The best order of 6 unequal parallel dipoles on a ring

6 classical particles move on a circle of radius 1: 2 of kind A (moment q = 2), 1 of kind B (moment q = 3), 1 of kind C (moment q = 4) and 2 of kind D (moment q = 9). A pair at chord distance r adds qq′/r³. Find the order in the ground state, and enclose its energy E₀.

Bounds, including the cost of other orders, are rounded outwards (lower ones down, upper ones up), and the closest rival's energy down and its slack up. Percentages come from the printed bounds.

Clusters first. Each pair is best off diametrically opposite, which gives AA 1 × 0.5, AB 2 × 0.75, AC 2 × 1, AD 4 × 2.25, BC 1 × 1.5, BD 2 × 3.375, CD 2 × 4.5, DD 1 × 10.125. So E₀ ≥ 40.375. The sum of a triple's three such pair energies has the minimum (certified as below) AAB 3.057 (×1), AAC 3.771 (×1), AAD 7.112 (×2), ABC 4.918 (×2), ABD 9.156 (×4), ACD 11.110 (×4), ADD 20.233 (×2), BCD 13.866 (×2), BDD 24.481 (×1), CDD 28.496 (×1). Each pair lies in 4 triples, and dividing the total by 4 gives E₀ ≥ 58.28. The 15 clusters of 4, divided by 6, give 79.52. The 6 clusters of 5, divided by 4, give 105.41.

In a fixed cyclic order a pair's angle θ stays between 0 and 2π, and with r = 2 sin(θ/2) its energy has a second derivative of at least (3/32)qq′. Under shifts δ with Σqδ = 0, the pairs' Taylor terms ½ × (3/32)qq′(δ − δ′)² add up to (87/64)Σqδ², as Σq = 29. So trial angles with net torques G (per radian) bound their whole order by E ≥ E_trial − Σ (16/87)G²/q. Take ACBDAD at 0, 50.6, 105.8, 173, 235.7, 298.4 degrees. For each later particle, a row gives the distance, the pair energy and the torque on that particle, each calculated from the angles.
A₁ | 0.855, 12.8122, 40.657 | 1.595, 1.4782, 1.677 | 1.996, 2.2626, 0.208 | 1.768, 0.7234, −0.573 | 1.024, 16.7596, −42.172
C₂ | 0.927, 15.084, 43.279 | 1.753, 6.6872, 5.514 | 1.998, 1.003, −0.067 | 1.66, 7.8697, −7.932
B₃ | 1.107, 19.9148, 44.961 | 1.812, 1.0087, 0.707 | 1.988, 3.4369, −0.569
D₄ | 1.041, 15.9775, 39.34 | 1.777, 14.4295, 11.171
A₅ | 1.041, 15.9775, 39.34
particle | G | slack
A₁ | 0.203 | 0.00379
C₂ | −0.137 | 0.000863
B₃ | −0.143 | 0.00125
D₄ | 0.172 | 0.000605
A₅ | 0.067 | 0.000413
D₆ | −0.162 | 0.000536
The rows' pair energies sum to 34.036 + 30.6439 + 24.3604 + 30.407 + 15.9775. The minimum for ACBDAD is therefore in [135.4173, 135.4249].

trial for ACBDAD | lower | upper | gap/E₀
equal spacing | −25 | 141 | 123%
equilibrium rounded to 5° | 110 | 136 | 19%
equilibrium rounded to 1° | 134.4 | 135.5 | 0.81%
equilibrium rounded to 0.1° | 135.4173 | 135.4249 | 0.0056%
Measured from the final upper bound, the cluster bounds leave 70%, 57%, 41% and 22%.

The closest rival, ACADBD, taken at 0, 50.5, 100.9, 162.5, 230.5, 298.4, has the torques 0.025, −0.351, 0.3, 0.051, −0.251, 0.226, so it can't go below its energy less its slack, 135.810 − 0.019 = 135.791. Certifying all 16 orders (up to rotation and reflection) at their equilibria, in interval arithmetic, took 0.03 s.
rank | order | spacings, each to the nearest degree | E, at least
1 | ACBDAD | 51, 55, 67, 63, 63, 62 | 135.4246
2 | ACADBD | 50, 50, 62, 68, 68, 62 | 135.810
3 | ABDACD | 47, 67, 62, 51, 72, 62 | 135.986
4 | ABDCAD | 47, 67, 72, 51, 62, 61 | 135.995
5 | ABCDAD | 47, 55, 72, 63, 63, 61 | 136.053
6 | AADBCD | 43, 61, 67, 56, 72, 61 | 136.241
7 | ABDADC | 47, 67, 63, 63, 71, 50 | 136.52
8 | ABADCD | 47, 47, 61, 72, 72, 61 | 137.11
9 | AACDBD | 43, 50, 71, 68, 68, 61 | 137.20
10 | AABDCD | 42, 46, 67, 72, 72, 61 | 137.91
11 | ABCADD | 47, 54, 50, 61, 86, 61 | 138.42
12 | ABDDAC | 46, 67, 86, 61, 50, 49 | 139.00
13 | AACBDD | 42, 49, 55, 67, 86, 61 | 139.29
14 | ABACDD | 46, 46, 50, 71, 86, 61 | 139.80
15 | AABCDD | 42, 46, 54, 71, 86, 61 | 140.11
16 | AABDDC | 42, 46, 66, 86, 71, 49 | 140.75
The first equilibrium's energy is at most 135.4247. So 135.4246 ≤ E₀ ≤ 135.4247, and the ground state is ACBDAD. Any inequivalent order costs at least 0.38 more, about 0.28% of E₀.